Ranking eight arrangements of LiH₃⁴⁺ at R = 1.5 bohr

Two electrons (three for doublets and quartets) move in the continuum around fixed charges Z = 3, 1, 1 and 1. In atomic units Ĥ is the sum of h = −∇²/2 − ΣZ/r for each electron and the Coulomb energies among the electrons and among the centres. With R = 1.5, the shapes are:
(a) H(1), H(2) and H(3) are each a distance R from Li, in three perpendicular directions (C3v)
(b) H(1), H(2) and H(3) form an equilateral triangle of side R, and Li is 3R/2 from each of them (C3v)
(c) H(2), H(3) and Li are each a distance R from H(1), with H(2) and H(3) opposite and Li at right angles to them (C2v, in the yz plane)
(d) H(1), H(2) and H(3) are each a distance R from Li, with H(1) and H(2) opposite and H(3) at right angles to them (C2v, in the yz plane)
(e) H(1), H(2) and H(3) form an equilateral triangle of side R, and Li is a distance R beyond H(3), on the line from the triangle's centre (C2v, in the yz plane)
(f) H(1), H(2) and Li form an equilateral triangle of side R, and H(3) is a distance R beyond Li, on the line from the triangle's centre (C2v, in the yz plane)
(g) H(1), H(2) and H(3) form an equilateral triangle of side R, and Li is a distance 2R beyond H(3), on the line from the triangle's centre (C2v, in the yz plane)
(h) H(1), H(2) and Li form an equilateral triangle of side R, and H(3) is a distance 2R beyond Li, on the line from the triangle's centre (C2v, in the yz plane)
How are their lowest singlets, triplets, doublets and quartets ordered?

Bounds are rounded outwards (lower ones down, upper ones up). Widths come from the printed bounds.

Each shape's own Coulomb energy, and certified bounds on its lowest one-electron levels, are:

shape | centres' energy | lower bounds on the levels of h
(a) | 3·3/1.5 + 3·1/2.121 ≈ 7.414 | 1a₁ −6.518, 2a₁ −3.369, 1e −3.144
(b) | 3·1/1.5 + 3·3/2.25 = 6 | 1a₁ −5.845, 2a₁ −3.483, 1e −2.581
(c) | 2·1/1.5 + 3/1.5 + 2·3/2.1213 + 1/3 ≈ 6.495 | 1a₁ −6.131, 2a₁ −3.510, 1b₂ −2.906
(d) | 3·3/1.5 + 2·1/2.121 + 1/3 ≈ 7.276 | 1a₁ −6.509, 1b₂ −3.256, 2a₁ −3.246
(e) | 3·1/1.5 + 3/1.5 + 2·3/2.8978 ≈ 6.071 | 1a₁ −5.878, 2a₁ −3.473, 3a₁ −2.535
(f) | 1/1.5 + 3·3/1.5 + 2·1/2.898 ≈ 7.357 | 1a₁ −6.509, 2a₁ −3.469, 1b₂ −2.956
(g) | 3·1/1.5 + 3/3 + 2·3/4.364 ≈ 4.375 | 1a₁ −5.296, 2a₁ −2.864, 3a₁ −2.226
(h) | 1/1.5 + 2·3/1.5 + 3/3 + 2·1/4.364 ≈ 6.125 | 1a₁ −6.189, 2a₁ −3.283, 1b₂ −2.775

The electrons' repulsion is positive, so filling those levels gives a lower bound, called bare. Bazley's bound restores part of the repulsion, by the Cauchy–Schwarz inequality 1/r₁₂ ≥ (Q r₁₂ Q)⁻¹ on a set Q of orbital pairs. Correlated Gaussians give the upper bound. If that lies below Bazley's bound ρ on the next level of the same symmetry (or a later one, if several are treated together), their residual, weighted by the inverse kinetic energy, gives a third lower bound (Temple and Lehmann). The lowest singlet has no node and so is totally symmetric, while for other spins the lower bounds are taken over every symmetry and Gaussians are tried in the likeliest. The leading configurations' weights are uncertified. Energies below include the centres' own, unrounded. Each enclosure's width is divided by the difference between the table's highest and lowest upper bounds, and braces group chains of overlapping enclosures.

singlet | lowest found | bare | Bazley | best enclosure | width
(a) | ¹A₁ (1a₁)² 96% | −5.622 | −4.046 | [−3.9135914, −3.9135717] | 0.0032%
(b) | ¹A₁ (1a₁)² 95% | −5.690 | −4.139 | [−3.9863782, −3.9863289] | 0.0079%
(c) | ¹A₁ (1a₁)² 95% | −5.767 | −4.217 | [−4.0716687, −4.0716580] | 0.0017%
(d) | ¹A₁ (1a₁)² 96% | −5.742 | −4.153 | [−4.02562748, −4.02562049] | 0.0011%
(e) | ¹A₁ (1a₁)² 95% | −5.686 | −4.138 | [−3.9833238, −3.9833131] | 0.0017%
(f) | ¹A₁ (1a₁)² 96% | −5.662 | −4.087 | [−3.9452846, −3.9452734] | 0.0018%
(g) | ¹A₁ (1a₁)² 96% | −6.218 | −4.651 | [−4.4933123, −4.4932938] | 0.0030%
(h) | ¹A₁ (1a₁)² 96% | −6.254 | −4.682 | [−4.53525391, −4.53524765] | 0.0010%

So (h) < (g) < (c) < (d) < (b) < (e) < (f) < (a), with (h) the lowest of these by at least 0.04193535. Of 28 comparisons with the upper bounds, the bare bounds settle 0, Bazley's 13 and the best 28. Without the centres' energy the order is (a) < (f) < (d) < (h) < (c) < (e) < (b) < (g).

triplet | lowest found | bare | Bazley | best enclosure | width
(a) | ³A₁ 1a₁ 2a₁ 98% | −2.473 | −1.774 | [−1.761676, −1.761360] | 0.018%
(b) | ³A₁ 1a₁ 2a₁ 98% | −3.328 | −2.814 | [−2.8067323, −2.8067180] | 0.00083%
(c) | ³A₁ 1a₁ 2a₁ 98% | −3.146 | −2.512 | [−2.4961549, −2.4960856] | 0.0040%
(d) | ³A₁ 1a₁ 2a₁ 97% | −2.489 | −1.781 | [−1.769036, −1.768601] | 0.025%
(e) | ³A₁ 1a₁ 2a₁ 96% | −3.281 | −2.746 | [−2.7298612, −2.7297737] | 0.0051%
(f) | ³A₁ 1a₁ 2a₁ 98% | −2.622 | −1.921 | [−1.900934, −1.900711] | 0.013%
(g) | ³A₁ 1a₁ 2a₁ 99% | −3.786 | −3.503 | [−3.4927873, −3.4927455] | 0.0024%
(h) | ³A₁ 1a₁ 2a₁ 98% | −3.348 | −2.658 | [−2.6361907, −2.6361012] | 0.0052%

So (g) < (b) < (e) < (h) < (c) < (f) < (d) < (a), with (g) the lowest of these by at least 0.6860132. Of 28 comparisons with the upper bounds, the bare bounds settle 18, Bazley's 27 and the best 28. Without the centres' energy the order is (f) < (a) < (d) < (c) < (b) < (e) < (h) < (g).

doublet | lowest found | bare | Bazley | best enclosure | width
(a) | ²A₁ | −8.991 | −6.011 | [−5.991, −5.848] | 15%
(b) | ²A₁ | −9.173 | −6.605 | [−6.44021, −6.43429] | 0.63%
(c) | ²A₁ | −9.277 | −6.457 | [−6.28415, −6.27654] | 0.80%
(d) | ²A₁ | −8.998 | −6.013 | [−6.013, −5.860] | 16%
(e) | ²A₁ | −9.159 | −6.573 | [−6.4245, −6.3982] | 2.8%
(g) | ²A₁ | −9.082 | −6.960 | [−6.80320, −6.79398] | 0.97%
(h) | ²A₁ | −9.537 | −6.582 | [−6.4703, −6.4052] | 6.9%

No doublet was sought for (f). For the others (g) < {(h), (b), (e)} < (c) < {(d), (a)}, with (g) the lowest of these by at least 0.32368. Within braces, (b) lies below (e). Of 21 comparisons with the upper bounds, the bare bounds settle 0, Bazley's 14 and the best 18. Without the centres' energy the order is {(a), (d)} < (c) < (h) < (e) < (b) < (g).

quartet | lowest found | bare | Bazley | best enclosure | width
(a) | ⁴E | −5.617 | −3.711 | [−3.711, −3.681] | 2.6%
(b) | ⁴E | −5.909 | −4.372 | [−4.372, −4.3441] | 2.4%
(c) | ⁴B₂ | −6.052 | −4.346 | [−4.32366, −4.31413] | 0.82%
(d) | ⁴B₂ | −5.735 | −3.832 | [−3.832, −3.804] | 2.4%
(e) | ⁴A₁ | −5.816 | −4.273 | [−4.273, −4.226] | 4.0%
(g) | ⁴A₁ | −6.012 | −4.875 | [−4.875, −4.8420] | 2.8%
(h) | ⁴B₂ | −6.123 | −4.219 | [−4.219, −4.1812] | 3.3%

No quartet was sought for (f). For the others (g) < (b) < (c) < (e) < (h) < (d) < (a), with (g) the lowest of these by at least 0.4700. Of 21 comparisons with the upper bounds, the bare bounds settle 0, Bazley's 20 and the best 21. Without the centres' energy the order is {(a), (d)} < (c) < (b) < {(e), (h)} < (g).